Replacing the long-range repulsion in 1-phenylbutadiene by a short-range lower bound

The molecule is C₁₀H₁₀, with the SMILES C=CC=Cc1ccccc1. Its 10 carbons, numbered in that order, have one π orbital each, and the 10 bonds are 1–2–…–10 and 5–10. The Hamiltonian is H = −Σ tᵢⱼhᵢⱼ + U Σ nᵢ↑nᵢ↓ + Σ Vᵢⱼ(nᵢ − 1)(nⱼ − 1), where hᵢⱼ = Σσ (c†ᵢσ cⱼσ + h.c.) hops along a bond. The hopping tᵢⱼ is 2.6 eV on 1–2 and 3–4, 2.2 eV on 2–3 and 4–5, and 2.4 eV on the other bonds, with U = 11.26 eV. The geometry is idealized as flat, with bonds of 1.4 Å, regular rings, radial bonds from the rings and 120° angles in the chains; 1–2–3–4, 2–3–4–5 and 3–4–5–10 are trans. The last sum has each pair of atoms once. At r Å apart, Vᵢⱼ is Ohno's form U/√(1 + (Ur/14.4)²) rounded to 0.01 eV, which at the shortest distances gives 7.59 eV at 1.40 Å, 5.25 eV at 2.425 Å and 4.68 eV at 2.80 Å.

E₀ is the lowest energy of this finite Pariser–Parr–Pople model with 10 π electrons. How much of the repulsion can a short-range model keep, while staying below it as an operator?

Bounds are rounded outwards (lower ones down, upper ones up), and the uniform repulsion W is rounded down. Errors come from the printed numbers.

Up to one-body terms the repulsion is ½Σᵢⱼ Vᵢⱼnᵢnⱼ, with Vᵢᵢ = U. Some of its rows are:
atom 1: 11.26, 7.59, 5.25, 3.67, 2.87, 2.77, 2.20, 1.92, 1.95, 2.31
atom 2: 7.59, 11.26, 7.59, 5.25, 3.67, 3.28, 2.51, 2.20, 2.31, 2.87
atom 3: 5.25, 7.59, 11.26, 7.59, 5.25, 4.68, 3.28, 2.77, 2.87, 3.67
atom 4: 3.67, 5.25, 7.59, 11.26, 7.59, 5.25, 3.67, 3.28, 3.67, 5.25
atom 5: 2.87, 3.67, 5.25, 7.59, 11.26, 7.59, 5.25, 4.68, 5.25, 7.59
atom 6: 2.77, 3.28, 4.68, 5.25, 7.59, 11.26, 7.59, 5.25, 4.68, 5.25
atom 7: 2.20, 2.51, 3.28, 3.67, 5.25, 7.59, 11.26, 7.59, 5.25, 4.68
atom 8: 1.92, 2.20, 2.77, 3.28, 4.68, 5.25, 7.59, 11.26, 7.59, 5.25

Put xᵢ = nᵢ − 1, so that Σxᵢ = 0; all eigenvalues below are on such neutral vectors. If V − W is positive semidefinite on them, dropping ½x·(V − W)x can only lower the energy. This is Onsager's argument, and it leaves the repulsion W and a one-body potential. The simpler model's ground state, tried in the full H, also gives an upper bound. A uniform on-site W can be as large as V's least eigenvalue, 1.787 eV, whose charge pattern is (0.02, −0.05, 0.16, −0.26, 0.55, −0.41, 0.34, −0.31, 0.32, −0.36). With W = 1.78 eV, the dropped term's mean in H's numerical ground state is spread over V's eigenvectors as follows.

eigenvalue v | ⟨x²⟩ along it | ½(v − 1.78)⟨x²⟩
1.787 | 0.8695 | 0.003
2.395 | 0.6715 | 0.206
2.774 | 0.5376 | 0.267
3.120 | 0.5521 | 0.370
3.834 | 0.5378 | 0.552
6.054 | 0.2489 | 0.532
8.925 | 0.2125 | 0.759
10.776 | 0.1732 | 0.779
19.653 | 0.0405 | 0.362

A small semidefinite program then chooses, for each of three ranges, a W that is positive semidefinite on neutral vectors and makes that mean nearly least, and V − W ⪰ 0 is checked exactly after rounding. The table has each entry where some W isn't 0.

atom or pair | V | W on-site | W up to one bond | W up to two bonds
1 | 11.26 | 5.86 | 6.95 | 8.57
2 | 11.26 | 0.66 | 4.35 | 7.69
3 | 11.26 | 2.35 | 3.04 | 7.43
4 | 11.26 | 3.13 | 4.12 | 4.79
5 | 11.26 | −0.03 | 3.49 | 4.71
6 | 11.26 | 2.02 | 4.53 | 4.06
7 | 11.26 | 2.07 | 4.47 | 5.89
8 | 11.26 | 1.82 | 4.60 | 7.32
9 | 11.26 | 1.65 | 5.12 | 8.40
10 | 11.26 | 3.00 | 3.59 | 6.80
1–2 | 7.59 | 0 | 2.24 | 4.64
2–3 | 7.59 | 0 | 0.65 | 4.54
3–4 | 7.59 | 0 | 0.69 | 2.60
4–5 | 7.59 | 0 | 1.12 | 2.06
5–6 | 7.59 | 0 | 1.10 | 0.93
5–10 | 7.59 | 0 | 0.76 | 2.21
6–7 | 7.59 | 0 | 1.49 | 1.58
7–8 | 7.59 | 0 | 1.35 | 2.98
8–9 | 7.59 | 0 | 1.69 | 4.37
9–10 | 7.59 | 0 | 1.44 | 4.03
1–3 | 5.25 | 0 | 0 | 2.94
2–4 | 5.25 | 0 | 0 | 0.79
3–5 | 5.25 | 0 | 0 | 0.44
4–6 | 5.25 | 0 | 0 | 0.07
4–10 | 5.25 | 0 | 0 | 0.89
5–7 | 5.25 | 0 | 0 | −0.14
5–9 | 5.25 | 0 | 0 | 0.91
6–8 | 5.25 | 0 | 0 | 0.02
6–10 | 5.25 | 0 | 0 | −0.40
7–9 | 5.25 | 0 | 0 | 1.44
8–10 | 5.25 | 0 | 0 | 1.24

Each interacting model's energy is certified by Barta's inequality in Lieb's cone of spin-reflection-positive states, in about 0.1 s. The best determinant found gives −21.293 eV, which is 1.445 eV above the last row's upper bound. Errors are measured from that bound, as shares of this correlation energy.

W | largest eigenvalue of V − W | dropped term's mean in H's state | Σ⟨nᵢ↑nᵢ↓⟩ in the simpler model | E₀ ≥ | E₀ ≤ | lower bound's error
none (Hartree) | 19.65 | 7.252 | 2.50 | −31.382 | −21.171 | 598%
uniform on-site | 17.87 | 3.830 | 2.22 | −27.179 | −21.963 | 307%
on-site | 17.32 | 3.069 | 2.12 | −26.305 | −22.093 | 247%
up to one bond | 12.76 | 1.363 | 2.03 | −24.219 | −22.596 | 102%
up to two bonds | 5.44 | 0.425 | 1.95 | −23.187 | −22.711 | 31%
all of V | 0.00 | 0.000 | 1.92 | −22.739 | −22.738 | –

Cutting V off in the fluctuations x, while keeping the one-body potential, isn't safe. Taking U alone or U and the bonds' Vᵢⱼ as W leaves least eigenvalues of −9.47 and −11.03 eV in V − W, and gives energies of about −12.878 and −29.833 eV, the first of which is above E₀.